Free energy of a lattice gas with plaquette interactions

Each site of the infinite square lattice is empty (0) or occupied (1). Every 2×2 block has Boltzmann weight 1 with no particle or three particles; 2 with one particle or just an adjacent pair; and is otherwise forbidden. Bound κ = lim Z^(1/N), where Z sums these weights on a rectangle of N sites with free boundaries. The free energy per site is −kT ln κ.

Bounds are rounded outwards (lower ones down, upper ones up), and the gaps between them come from the printed numbers.

Let λₙ and μₙ be the growth factors of Z per row on an open strip and on a cylinder, with rows of n sites. Building Z column by column instead uses a matrix S that is symmetric, because the weights are mirror symmetric. Rayleigh's principle for S, with half of a strip as trial vector, gives κ^(n−m) ≥ λₙ/λₘ for odd m < n, and tr Sⁿ gives κⁿ ≤ μₙ for even n (Calkin–Wilf).

Each growth factor is the top eigenvalue of a transfer matrix T. Rows equivalent under spatial symmetry form one class. Entry (i, j) sums the weights of all rows of class j that can follow one of class i. Rows that are forbidden, or that nothing can follow, are left out.

Strip of 1, on 0, 1: T = [1 1; 1 1], so λ₁ = 2.
Strip of 2, on 00, 01, 11: T = [1 4 2; 2 2 1; 2 2 0] has the characteristic factor x³ − 3x² − 12x − 6, so λ₂ ≈ 5.4188.
Cylinder of 2, joined both ways round, on 00, 01, 11: T = [1 8 4; 4 4 1; 4 2 0] has the characteristic factor x³ − 5x² − 46x + 2, so μ₂ ≈ 9.7142.
Strip of 3, on 000, 001, 010, 011, 101, 111: T = [1 4 4 8 4 4; 2 6 0 2 4 2; 4 0 4 4 0 1; 4 2 2 1 0 0; 4 8 0 0 4 1; 4 4 1 0 1 0] maps (22, 17, 12, 10, 20, 12) to (346, 270, 188, 156, 316, 188), so 156/10 ≤ λ₃ ≤ 270/17. Numerically, λ₃ ≈ 15.767.
Cylinder of 3, on 000, 001, 011, 111: T = [1 12 24 8; 4 4 8 2; 8 8 0 0; 8 6 0 0] maps (2, 1, 1, 1) to (46, 22, 24, 22), so 22 ≤ μ₃ ≤ 24. Numerically, μ₃ ≈ 22.933.
Strip of 4, on 0000, 0001, 0010, 0011, 0101, 0110, 0111, 1001, 1011, 1111: T = [1 4 8 8 16 8 16 4 16 8; 2 6 8 10 8 0 4 4 12 4; 4 8 4 2 8 4 6 0 4 2; 4 10 2 0 4 2 2 4 0 0; 8 8 8 4 8 0 2 0 4 1; 8 0 8 4 0 0 0 0 0 0; 8 4 6 2 2 0 0 0 1 0; 4 8 0 8 0 0 0 4 8 2; 8 12 4 0 4 0 1 4 0 0; 8 8 4 0 2 0 0 2 0 0] maps (47, 33, 26, 19, 30, 15, 18, 21, 25, 19) to (2063, 1462, 1140, 840, 1319, 660, 787, 926, 1098, 846), so 787/18 ≤ λ₄ ≤ 846/19. Numerically, λ₄ ≈ 44.024.
Cylinder of 4, on 0000, 0001, 0011, 0101, 0111, 1111: T = [1 16 32 32 64 16; 4 20 8 16 20 4; 8 8 8 0 0 0; 16 32 0 16 8 1; 16 20 0 4 1 0; 16 16 0 2 0 0] maps (52, 27, 10, 35, 22, 19) to (3636, 1904, 712, 2451, 1534, 1334), so 1534/22 ≤ μ₄ ≤ 712/10. Numerically, μ₄ ≈ 70.132.

Each eigenvalue lies between a Rayleigh quotient and the largest ratio (Tv)ᵢ/vᵢ of a positive vector (Collatz–Wielandt), and what follows uses those enclosures unrounded, or the exact values. The table skips some odd n, takes the best m, and gives the least gap so far in ln κ over the estimated entropy, Δ ≈ 0.46 per site.
n | m | κ ≥ | κ ≤ | gap/Δ | time
2 | 1 | 2.7094 | 3.1168 | 30% | <0.01 s
3 | 1 | 2.8077 | – | 23% | <0.01 s
4 | 1 | 2.8025 | 2.8939 | 6.6% | <0.01 s
5 | 3 | 2.8354 | – | 4.4% | <0.01 s
6 | 3 | 2.8291 | 2.8578 | 1.7% | <0.01 s
8 | 5 | 2.8357 | 2.8481 | 0.95% | <0.01 s
10 | 5 | 2.8391 | 2.8449 | 0.44% | 0.01 s
12 | 7 | 2.8408 | 2.8437 | 0.22% | 0.04 s
14 | 9 | 2.84172 | 2.84312 | 0.11% | 0.1 s
15 | 13 | 2.84245 | – | 0.051% | 0.1 s
16 | 11 | 2.84219 | 2.84291 | 0.035% | 0.9 s

Parity matters here: λ₃/λ₂ = 2.910 exceeds κ and μ₃^(1/3) = 2.8411 is below κ. The trial vector may also weight the states 0, 1 along each side of the strip: (3, 2) lifts √(λ₃/λ₁) from 2.8077 to 2.8165, and (4, 3) lifts √(λ₅/λ₃) from 2.8354 to 2.8410.

Altogether 2.84245 ≤ κ ≤ 2.84291, so 1.04466 ≤ ln κ ≤ 1.04483. With all weights raised to the powers 1 ∓ 0.05, μ₁₆ gives κ ≤ 2.76180 and κ ≤ 2.92722. As ln κ is convex in that power, chords to κ ≥ 2.84245 bound its slope, the mean log weight per site: 0.575 ≤ ⟨ln w⟩ ≤ 0.588. So the entropy has 0.456 ≤ ln κ − ⟨ln w⟩ ≤ 0.470.